The anatomy of a DQG certificate for the cyano radical (CN) at 1.7 Å, (7e, 7o)

The bond is stretched from 1.17 to 1.7 Å. H is the Coulomb Hamiltonian of 7 electrons in the 7 natural orbitals of a ²B₁ CASSCF/def2-SVP solution, with 3 inner orbitals (3 a₁) kept full. This finite model is defined by its integrals in double precision, and its lower bounds say nothing about the continuum.

Orbitals (C2v labels; main atomic weights):
1 (a₁): σ; C 2s 84%, N 2p 16%
2 (a₁): σ; C 2p 49%, N 2p 42%
3 (b₂): π; N 2p 59%, C 2p 41%
4 (b₁): π; N 2p 85%, C 2p 15%
5 (b₂): π*; C 2p 59%, N 2p 41%
6 (a₁): σ*; C 2p 49%, N 2p 37%
7 (b₁): π*; C 2p 84%, N 2p 15%

The determinant Φ with occupations |2221000⟩ and unpaired spins up lies at −91.9042 hartree. E is H's lowest doublet eigenvalue, in millihartree (mEh) from there, and −E will be called the correlation energy. Which spin and symmetry blocks of the D, Q and G conditions carry the lower bound, and which squares hold its slack?

Energy bounds are rounded outwards (lower ones down, upper ones up). The gaps and percentages that follow come from the printed numbers, except the channels' shares in Φ and Ψ, which are rounded to add up to 100%.

⟨H⟩ is linear in the one- and two-electron density matrices (the moments), so its minimum under conditions that every state obeys is a lower bound, here certified in interval arithmetic. The minimizing moments are called the optimum. With annihilators a, occupations n = a†a and their total N, ⟨B†B⟩ ≥ 0 for any linear combination B of monomials aa (D), a†a† (Q) or a†a (G). For aaa (T1) or a†aa (T2), the three-electron terms cancel in ⟨B†B + BB†⟩ ≥ 0. T2′ is ⟨B†B + CC†⟩ ≥ 0, where C is of type a†aa and B adds single annihilators to it. The moments are averaged over the doublet (Φ's and Ψ's below, too), and obey the sum rules ⟨S²⟩ = 3/4 and ⟨X(N − 7)⟩ = 0 for X = 1 or a†a. So the 7 electrons form 15/2 singlet and 27/2 triplet pairs, as do the 7 holes. The singlet operators are P(p,q) = (a_p↑a_q↓ + a_q↑a_p↓)/√2, P(p,p) = a_p↑a_p↓ and C(p,q) = (a†_p↑a_q↑ + a†_p↓a_q↓)/√2, and the triplets are represented by R(p,q) = a_p↑a_q↑ and M(p,q) = a†_p↑a_q↓. Each condition thus splits into a singlet and a triplet channel, which are matrices with a row for each operator.

Full CI (196 ²B₁ functions) gives a state Ψ with the leading weights |2221000⟩ 0.798, |2201200⟩ 0.069, |2211100⟩ 0.026, |2111110⟩ 0.020, |2210101⟩ 0.017, |2021020⟩ 0.011 and occupations 1.952, 1.913, 1.765, 0.973, 0.238, 0.082, 0.077. Another doublet lies only about 7.9 mEh higher, so an optimum may resemble a mixture of states more than Ψ. Ψ proves E ≤ −182.76 and is numerically exact, so a lower bound's gap to that is its own slack. DQG gives E ≥ −239.6 in 0.2 s, a gap of 56.84 mEh, or 31% of the correlation energy.

The multipliers found write H − L = Σ w B†B, with L the bound and w ≥ 0 in mEh, up to the sum rules and the spin average. So in Φ the squares add up to −L = 239.6 mEh. These are the largest, with the leading terms of each normalized B (all such details are uncertified).
block | terms of B that annihilate Φ | its other terms | w | ⟨B†B⟩ in Φ | product
G singlet A₁ | 0.55 C(2,6) − 0.41 C(3,5) − 0.32 C(4,7) + … | −0.27 C(5,3) + 0.26 C(4,4) − 0.19 C(1,1) − 0.18 C(7,4) + 0.17 C(6,2) + … | 1224 | 0.12 | 147
Q singlet A₁ | 0.83 P†(1,1) + 0.27 P†(1,2) − 0.23 P†(2,6) + … | 0.20 P†(7,7) + 0.14 P†(4,7) + 0.13 P†(5,5) + 0.09 P†(6,6) | 335 | 0.074 | 24.8
D singlet A₁ | 0.57 P(7,7) + 0.53 P(5,5) + 0.50 P(6,6) + … | 0.19 P(1,1) + 0.18 P(3,3) + 0.13 P(2,2) + 0.09 P(1,2) | 178 | 0.094 | 16.7
G triplet A₁ | 0.61 M(2,6) + 0.43 M(6,6) − 0.41 M(1,6) + … | −0.11 M(6,2) + 0.08 M(5,3) + 0.07 M(6,1) + … | 314 | 0.024 | 7.54
That is 82% of the sum.

In Ψ they add up to the gap, and the bound would be exact if every B annihilated Ψ. These are the largest there.
block | terms of B that annihilate Φ | its other terms | w | ⟨B†B⟩ in Ψ | product
G singlet A₁ | 0.55 C(2,6) − 0.41 C(3,5) − 0.32 C(4,7) + … | −0.27 C(5,3) + 0.26 C(4,4) − 0.19 C(1,1) − 0.18 C(7,4) + 0.17 C(6,2) + … | 1224 | 0.0057 | 6.98
G singlet A₂ | 0.60 C(7,5) − 0.43 C(4,5) − 0.41 C(5,7) + … | 0.38 C(4,3) + 0.10 C(7,3) + 0.08 C(5,4) | 54.8 | 0.087 | 4.77
Q singlet A₁ | 0.83 P†(1,1) + 0.27 P†(1,2) − 0.23 P†(2,6) + … | 0.20 P†(7,7) + 0.14 P†(4,7) + 0.13 P†(5,5) + 0.09 P†(6,6) | 335 | 0.014 | 4.69
G singlet B₂ | 0.56 C(1,5) + 0.55 C(1,3) + 0.41 C(5,6) + … | 0.11 C(5,1) + 0.07 C(5,2) + 0.06 C(6,3) | 137 | 0.020 | 2.74
That is 34% of the sum.

Each channel's share of those two sums, over all its squares before rounding, and the bound without it:
channel | rows | in Φ | in Ψ | E ≥ without it | factor on the gap
D singlet | 28 | 14% | 11% | −252.2 | ×1.22
D triplet | 21 | < 1% | 8% | −243.8 | ×1.07
Q singlet | 28 | 11% | 14% | −260.4 | ×1.37
Q triplet | 21 | < 1% | < 1% | −239.6 | ×1.00
G singlet | 49 | 70% | 52% | −1625 | ×25.4
G triplet | 49 | 5% | 15% | −261.9 | ×1.39

Without the G singlet, the optimum violates G, for example on orbitals 2 [σ], 3 [π], 5 [π*] and 6 [σ*]. Take B₁ = a†₅↑a₃↑, B₂ = a†₃↓a₅↓ and B₃ = a†₂↑a₆↑.
rounded mean of | Ψ | optimum
B₁†B₁ = n₃↑(1−n₅↑) = n₃↑ − n₃↑n₅↑ | 0.867 | 0.572
B₂†B₂ = (1−n₃↓)n₅↓ = n₅↓ − n₃↓n₅↓ | 0.103 | 0.335
B₃†B₃ = (1−n₂↑)n₆↑ = n₆↑ − n₂↑n₆↑ | 0.033 | 0.187
B₁†B₂ = a†₃↑a₅↑a†₃↓a₅↓ = a†₃↑a†₃↓a₅↓a₅↑ | −0.252 | −0.357
B₁†B₃ = a†₃↑a₅↑a†₂↑a₆↑ = −a†₂↑a†₃↑a₆↑a₅↑ | 0.045 | 0.290
B₂†B₃ = a†₅↓a₃↓a†₂↑a₆↑ = −a†₂↑a†₅↓a₆↑a₃↓ | −0.020 | 0.076
For B = B₁ + B₂ − B₃, the last column gives ⟨B†B⟩ = 0.572 + 0.335 + 0.187 − 2×0.357 − 2×0.290 − 2×0.076 = −0.352, against 0.449 in Ψ.

Without the G triplet, the optimum violates G, for example on orbital 1 [σ]. For B = a†₁↑a₁↓, B†B = (1−n₁↑)n₁↓ = n₁↓ − n₁↑n₁↓ has the mean 0.008 in Ψ, but −0.081 in that optimum.

Without the Q singlet, the optimum violates Q, for example on orbitals 3, 4 [π]. Take B₁ = a†₃↑a†₃↓ and B₂ = a†₄↑a†₄↓.
rounded mean of | Ψ | optimum
B₁†B₁ = (1−n₃↑)(1−n₃↓) = 1 − n₃↑ − n₃↓ + n₃↑n₃↓ | 0.082 | 0.033
B₂†B₂ = (1−n₄↑)(1−n₄↓) = 1 − n₄↑ − n₄↓ + n₄↑n₄↓ | 0.033 | −0.013
B₁†B₂ = a₃↓a₃↑a†₄↑a†₄↓ = a†₄↑a†₄↓a₃↓a₃↑ | −0.001 | −0.165
The last column's −0.013 for B₂ is already impossible, and the cross term makes it worse. For B = B₁ + B₂, ⟨B†B⟩ = 0.033 − 0.013 − 2×0.165 = −0.310, against 0.113 in Ψ.

Without the D singlet, the optimum violates D, for example on orbitals 3 [π] and 5 [π*]. Take B₁ = a₃↓a₃↑ and B₂ = a₅↓a₅↑.
rounded mean of | Ψ | optimum
B₁†B₁ = n₃↑n₃↓ | 0.847 | 0.513
B₂†B₂ = n₅↑n₅↓ | 0.084 | 0.066
B₁†B₂ = a†₃↑a†₃↓a₅↓a₅↑ | −0.252 | −0.239
In the last column the cross term's size exceeds the Cauchy–Schwarz limit √(0.513×0.066) = 0.184. For B = B₁ + 2B₂, ⟨B†B⟩ = 0.513 + 4×0.066 − 4×0.239 = −0.179, against 0.175 in Ψ.

Without the D triplet, the optimum violates D, for example on orbitals 2 [σ] and 6 [σ*]. For B = a₆↑a₂↑, B†B = n₂↑n₆↑ has the mean 0.008 in Ψ, but −0.012 in that optimum.

Dropping a single symmetry block of G gives these lower bounds, and factors on the gap.
symmetry | rows | singlet | triplet
A₁ | 17 | −1599 (×24.9) | −261.6 (×1.39)
A₂ | 8 | −243.4 (×1.07) | −239.6 (×1.00)
B₁ | 12 | −248.0 (×1.15) | −239.7 (×1.00)
B₂ | 12 | −247.5 (×1.14) | −239.7 (×1.00)

Adding three-index channels to DQG, one at a time:
added | rows | E ≥ | gap closed | seconds
T1 doublet | 112 | −214.9 | 43% | 0.3
T1 quartet | 35 | −231.2 | 15% | 0.2
T2′ doublet | 350 | −190.39 | 87% | 1
T2′ quartet | 147 | −219.8 | 35% | 0.3
all four | 644 | −188.94 | 89% | 1.4